Hydrogen in a hard sphere with a field gradient

In atomic units and without spin, H = ½p² − 1/r + 10(2z² − x² − y²) in the continuum ball r < 1, with ψ = 0 at its wall. Enclose E, the lowest level with L_z = 2 and even parity in z. Levels are counted within that sector.

Bounds are rounded outwards (lower ones and floors down, upper ones up). Gaps come from the printed numbers.

Split off U = 10(2z² − x² − y²), which is at least −10 in the ball. The rest separates, and local energies bound its first levels:
level | orbital | at least | with U = −10
1 | 3d | 14.96 | 4.96
2 | 5g | 32.03 | 22.03
3 | 4d | 39.31 | 29.31
4 | 7i | 53.91 | 43.91

Try f = r²(1 − r)Y(2, 2), where Y(ℓ, m) are normalized spherical harmonics with Condon–Shortley signs.
  (2z² − x² − y²)Y(2, 2) = r²[−(4/7)Y(2, 2) + (2√3/7)Y(4, 2)], and ⟨r²⟩ = 28/55.
With ⟨½p²⟩ = 18 and ⟨1/r⟩ = 3/2, E ≤ 18 − 1.5 − 32/11 ≤ 13.60, and the variance is 125.7. Temple's bound E ≥ ⟨H⟩ − variance/(ρ − ⟨H⟩) needs a floor ρ under level 2 but above ⟨H⟩, and 22.03 is one.

To raise it, replace U by sU − 10(1 − s), so that every level rises with s. A floor ρ for one level then stays valid at larger s. There, each negative root of (H − ρ)v = μ(H − ρ)²v in a basis gives a floor ρ + 1/μ for one of the levels below (Lehmann). With 56 polynomials, and each s chosen beforehand from their Ritz values:
s | floor used | new floors, from level 1 | seconds, given the matrices
1 | 43.91 for level 4 | 12.18, 32.49, 37.40 | 0.003
With ρ = 32.49 as the floor for level 2, the single function f gives E ≥ 13.591 − 125.7/18.90 ≥ 6.9. Four orthogonal functions, each normalized, do better:
function | row of H | row of H² | coefficient
r²(1 − r)Y(2, 2) | 13.591, 5.823, 2.682, 0 | 310.383, 700.853, 154.250, 74.755 | 100
r²(1 − r)(r − 7/10)Y(2, 2) | 5.823, 43.778, 1.664, 2.056 | 700.853, 3539.965, 203.477, 359.576 | −22
r⁴(1 − r)Y(4, 2) | 2.682, 1.664, 39.006, 18.062 | 154.250, 203.477, 2430.838, 4454.537 | −3
r⁴(1 − r)(r − 11/14)Y(4, 2) | 0, 2.056, 18.062, 89.172 | 74.755, 359.576, 4454.537, 16468.468 | 1
That mixture has ⟨H⟩ ≈ 130329.19/10494 ≈ 12.419, ⟨H²⟩ ≈ 1678477.268/10494 ≈ 159.946 and variance 5.71, so 12.13 ≤ E ≤ 12.42.

Lehmann's lower bound is Temple's for the best mixture. Here it and Ritz's upper bound use polynomials in r, x, y and z that vanish at the wall, and Δ ≈ 20.3 is the distance to level 2.
degree | functions | Lehmann from 22.03 | Lehmann from 32.49 | Ritz | gap/Δ | seconds, given the matrices
3 | 1 | −2 | 6.9 | 13.6 | 0.33 | 0.004
4 | 2 | 11.69 | 12.13 | 12.51 | 0.019 | 0.004
5 | 4 | 11.90 | 12.157 | 12.249 | 0.0045 | 0.004
6 | 6 | 12.164 | 12.1822 | 12.1873 | 2.5e-4 | 0.004
7 | 9 | 12.171 | 12.1827 | 12.1843 | 7.9e-5 | 0.004
9 | 16 | 12.18290 | 12.183024 | 12.183051 | 1.3e-6 | 0.004
11 | 25 | 12.18304084 | 12.18304118 | 12.18304149 | 1.5e-8 | 0.005

The best function has ⟨2z² − x² − y²⟩ ≈ −0.306 (f has −0.291), and its largest weights are 0.9870 on Y(2, 2), 0.0129 on Y(4, 2), 9.0e-5 on Y(6, 2) and 3.3e-7 on Y(8, 2) (uncertified).

Scaling the applied field:
factor | steps in s | level 2's floor before | after | lower | upper
0.1 | 0 | 31.03 | 31.03 | 14.7166 | 14.7167
0.3 | 1 | 29.03 | 32.30 | 14.1951 | 14.1952
0.7 | 1 | 25.03 | 31.78 | 13.0786 | 13.0787
1 | 1 | 22.03 | 32.49 | 12.1830 | 12.1831
1.3 | 1 | 19.03 | 32.34 | 11.2420 | 11.2421